Density-matrix bounds for HPCl⁻ as Cl–P–H bends, (4e, 4o)

The model geometry is Cs, with these bond lengths in Å: P–Cl 2.21; P–H 1.45. Angle: H–P–Cl 93°. From there the angle Cl–P–H is set to θ = 75°, 90°, 105°, 120°, 135°, 150°, 165° and 180°. At each point H is the Coulomb Hamiltonian of 4 electrons in the 4 natural orbitals of a ¹A′ CASSCF/cc-pVDZ solution, with 15 inner orbitals (11 a′, 4 a″) kept full. This finite model is defined by its integrals in double precision, and its lower bounds say nothing about the continuum.

Orbitals at 90° (Cs labels; main atomic weights):
1 (a′): σ(P–Cl); Cl 3p 61%, P 3p 31%
2 (a′): σ(P–H); H 1s 45%, P 3p 40%
3 (a′): σ*(P–H); P 3p 42%, H 1s 37%
4 (a′): σ*(P–Cl); P 3p 61%, Cl 3p 15%, non-valence 11%

E(θ) is H's lowest singlet eigenvalue, in millihartree (mEh) from −800.826 hartree. The correlation energy will mean its depth below the restricted Hartree–Fock solution of H that is reached from Φ, the closed-shell determinant of these orbitals with most weight in that state. How do the lower bounds hold up along this path, and do MP2 or coupled cluster fall below them?

Energy bounds are rounded outwards (lower ones down, upper ones up), and MP2, CCSD and CCSD(T) energies towards E. The bounds' gaps, and the percentages that follow, come from the printed numbers, and are rounded up where marked ≤.

⟨H⟩ is linear in the one- and two-electron density matrices (the moments), so its minimum under conditions that every state obeys is a lower bound, here certified in interval arithmetic. The minimizing moments are called the optimum. With annihilators a, occupations n = a†a and their total N, ⟨B†B⟩ ≥ 0 for any linear combination B of monomials aa (D), a†a† (Q) or a†a (G). For aaa (T1) or a†aa (T2), the three-electron terms cancel in ⟨B†B + BB†⟩ ≥ 0. The moments are spin-invariant, and obey the sum rules ⟨X(N − 4)⟩ = ⟨XS_z⟩ = 0 for X = 1 or a†a.

Full CI gives the trial state Ψ (¹A′), which is numerically exact, so the gaps below are the lower bounds' own slack.
θ | natural occupations | weight of Φ | correlation energy | E ≤
75° | 1.98 1.97 0.03 0.02 | 0.98 | 27.7 | −15.857
90° | 1.98 1.98 0.02 0.02 | 0.98 | 26.6 | −26.822
105° | 1.98 1.98 0.03 0.02 | 0.98 | 26.7 | −23.440
120° | 1.98 1.97 0.03 0.02 | 0.98 | 27.6 | −8.983
135° | 1.98 1.97 0.04 0.02 | 0.97 | 29.1 | 14.678
150° | 1.97 1.95 0.05 0.02 | 0.96 | 31.0 | 46.042
165° | 1.98 1.91 0.09 0.03 | 0.94 | 33.3 | 81.313
180° | 1.99 1.82 0.17 0.02 | 0.90 | 39.2 | 100.830

Lower bounds, with each gap as a share of the correlation energy:
θ | DQ | DQG | DQG+T1 | DQG+T1+T2
75° | −35.61 (71%) | −16.460 (2.2%) | −15.883 (0.094%) | −15.858 (≤ 0.0037%)
90° | −43.02 (61%) | −27.294 (1.8%) | −26.838 (0.060%) | −26.823 (≤ 0.0038%)
105° | −37.86 (54%) | −23.835 (1.5%) | −23.447 (0.026%) | −23.441 (≤ 0.0038%)
120° | −21.96 (47%) | −9.343 (1.3%) | −8.988 (0.018%) | −8.984 (≤ 0.0037%)
135° | 3.73 (38%) | 14.309 (1.3%) | 14.672 (0.021%) | 14.677 (≤ 0.0035%)
150° | 39.94 (20%) | 45.651 (1.3%) | 46.033 (0.029%) | 46.041 (≤ 0.0033%)
165° | 69.04 (37%) | 80.547 (2.3%) | 81.285 (0.084%) | 81.312 (≤ 0.0031%)
180° | 91.17 (25%) | 100.002 (2.1%) | 100.812 (0.046%) | 100.829 (≤ 0.0026%)
mean seconds | 0.04 | 0.06 | 0.08 | 0.2

Next is the DQG optimum, uncertified. An eigenvalue is the least value of a condition's mean square over B with coefficients of norm 1 (– if above −10⁻⁵).
θ | DQG gap | largest difference from Ψ's occupations | T1 eigenvalue | T2 eigenvalue | gap closed by T1
75° | 0.603 | 0.0011 | −0.0016 | −0.0028 | 96%
90° | 0.472 | 0.0012 | −0.0014 | −0.0024 | 97%
105° | 0.395 | 0.0010 | −0.0011 | −0.0020 | 98%
120° | 0.360 | 0.0014 | −0.0010 | −0.0018 | 99%
135° | 0.369 | 0.0019 | −0.0011 | −0.0018 | 98%
150° | 0.391 | 0.0026 | −0.0014 | −0.0023 | 98%
165° | 0.766 | 0.0026 | −0.0024 | −0.0036 | 96%
180° | 0.828 | 0.0051 | −0.0026 | −0.0033 | 98%

At 90°, Ψ has the leading weights |2200⟩ 0.977, |2020⟩ 0.0055, |0202⟩ 0.0034 (digits are occupations of that point's natural orbitals, in order). The DQG optimum violates T1, for example on orbitals 1 [σ(P–Cl)], 2 [σ(P–H)], 3 [σ*(P–H)] and 4 [σ*(P–Cl)]. Take B₁ = a₃↑a₂↓a₂↑ and B₂ = a₄↑a₂↓a₁↑ (braces are anticommutators).
rounded mean of | Ψ | DQG
{B₁†, B₁} = n₂↑n₂↓n₃↑ + (1−n₂↑)(1−n₂↓)(1−n₃↑) = 1 − n₂↑ − n₂↓ − n₃↑ + n₂↑n₂↓ + n₂↑n₃↑ + n₂↓n₃↑ | 0.0059 | 0.0071
{B₂†, B₂} = n₁↑n₂↓n₄↑ + (1−n₁↑)(1−n₂↓)(1−n₄↑) | 0.0030 | 0.0019
{B₁†, B₂} = [n₂↓ + (1−n₂↓)]a†₂↑a†₃↑a₄↑a₁↑ = a†₂↑a†₃↑a₄↑a₁↑ | 0.0042 | 0.0043
In the last column the cross term's size exceeds the Cauchy–Schwarz limit √(0.0071×0.0019) = 0.0037. For B = B₁ − 2B₂, ⟨B†B + BB†⟩ = 0.0071 + 4×0.0019 − 4×0.0043 = −0.0025, against 0.0011 in Ψ. Alone, this 2×2 block gives E ≥ −27.026, closing 57% of the gap.

At 180°, where the DQG gap is largest in mEh, Ψ has the leading weights |2200⟩ 0.904, |2020⟩ 0.086, |0202⟩ 0.0040. The DQG optimum violates T1, for example on orbitals 2 [σ*(P–Cl, P–H)], 3 [P 3pπ] and 4 [σ*(P–H)]. Take B₁ = a₄↓a₄↑a₃↑ and B₂ = a₃↑a₂↓a₂↑.
rounded mean of | Ψ | DQG
{B₁†, B₁} = n₃↑n₄↑n₄↓ + (1−n₃↑)(1−n₄↑)(1−n₄↓) = 1 − n₃↑ − n₄↑ − n₄↓ + n₃↑n₄↑ + n₃↑n₄↓ + n₄↑n₄↓ | 0.9046 | 0.9051
{B₂†, B₂} = n₂↑n₂↓n₃↑ + (1−n₂↑)(1−n₂↓)(1−n₃↑) | 0.0022 | 0.0019
{B₁†, B₂} = [n₃↑ + (1−n₃↑)]a†₄↑a†₄↓a₂↓a₂↑ = a†₄↑a†₄↓a₂↓a₂↑ | −0.0445 | −0.0506
In the last column the cross term's size exceeds the Cauchy–Schwarz limit √(0.9051×0.0019) = 0.0415. For B = B₁ + 14B₂, ⟨B†B + BB†⟩ = 0.9051 + 196×0.0019 − 28×0.0506 = −0.1393, against 0.0898 in Ψ. Alone, this 2×2 block gives E ≥ 100.085, closing 10% of the gap.

MP2, CCSD (iterated from the CISD amplitudes) and CCSD(T) are floating-point values for the same H, on the restricted Hartree–Fock solution that Φ relaxes to. A value below a lower bound is marked with the first rung that shows it. A ? means that the printed bounds do not decide. Unmarked values lie above E.
θ | HOMO–LUMO gap (hartree) | MP2 | CCSD | CCSD(T)
75° | 0.75 | −6.0 | −15.822 | −15.851
90° | 0.79 | −17.4 | −26.800 | −26.818
105° | 0.79 | −13.9 | −23.424 | −23.437
120° | 0.74 | 1.1 | −8.970 | −8.981
135° | 0.66 | 25.7 | 14.686 | 14.677 ?
150° | 0.51 | 58.6 | 46.043 | 46.038 < DQG+T1+T2
165° | 0.39 | 96.4 | 81.359 | 81.327
180° | 0.36 | 121.4 | 101.24 | 101.03
CCSD(T) is below this H's exact energy at 150°, by at least 46.041 − 46.038 = 0.003 mEh (0.0097% of the correlation energy).

One point's lower bound and another's upper bound enclose E(180°) − E(90°), which the trial energies put at 127.652.
conditions | at least | at most | width over that
DQG | 100.002 − (−26.822) = 126.824 | 100.830 − (−27.294) = 128.124 | 1.0%
DQG+T1 | 100.812 − (−26.822) = 127.634 | 100.830 − (−26.838) = 127.668 | 0.027%
DQG+T1+T2 | 100.829 − (−26.822) = 127.651 | 100.830 − (−26.823) = 127.653 | 0.0016%
DQG proves that 90° is the lowest of these points in this orbital space, whereas DQ cannot rule out 75° or 105°.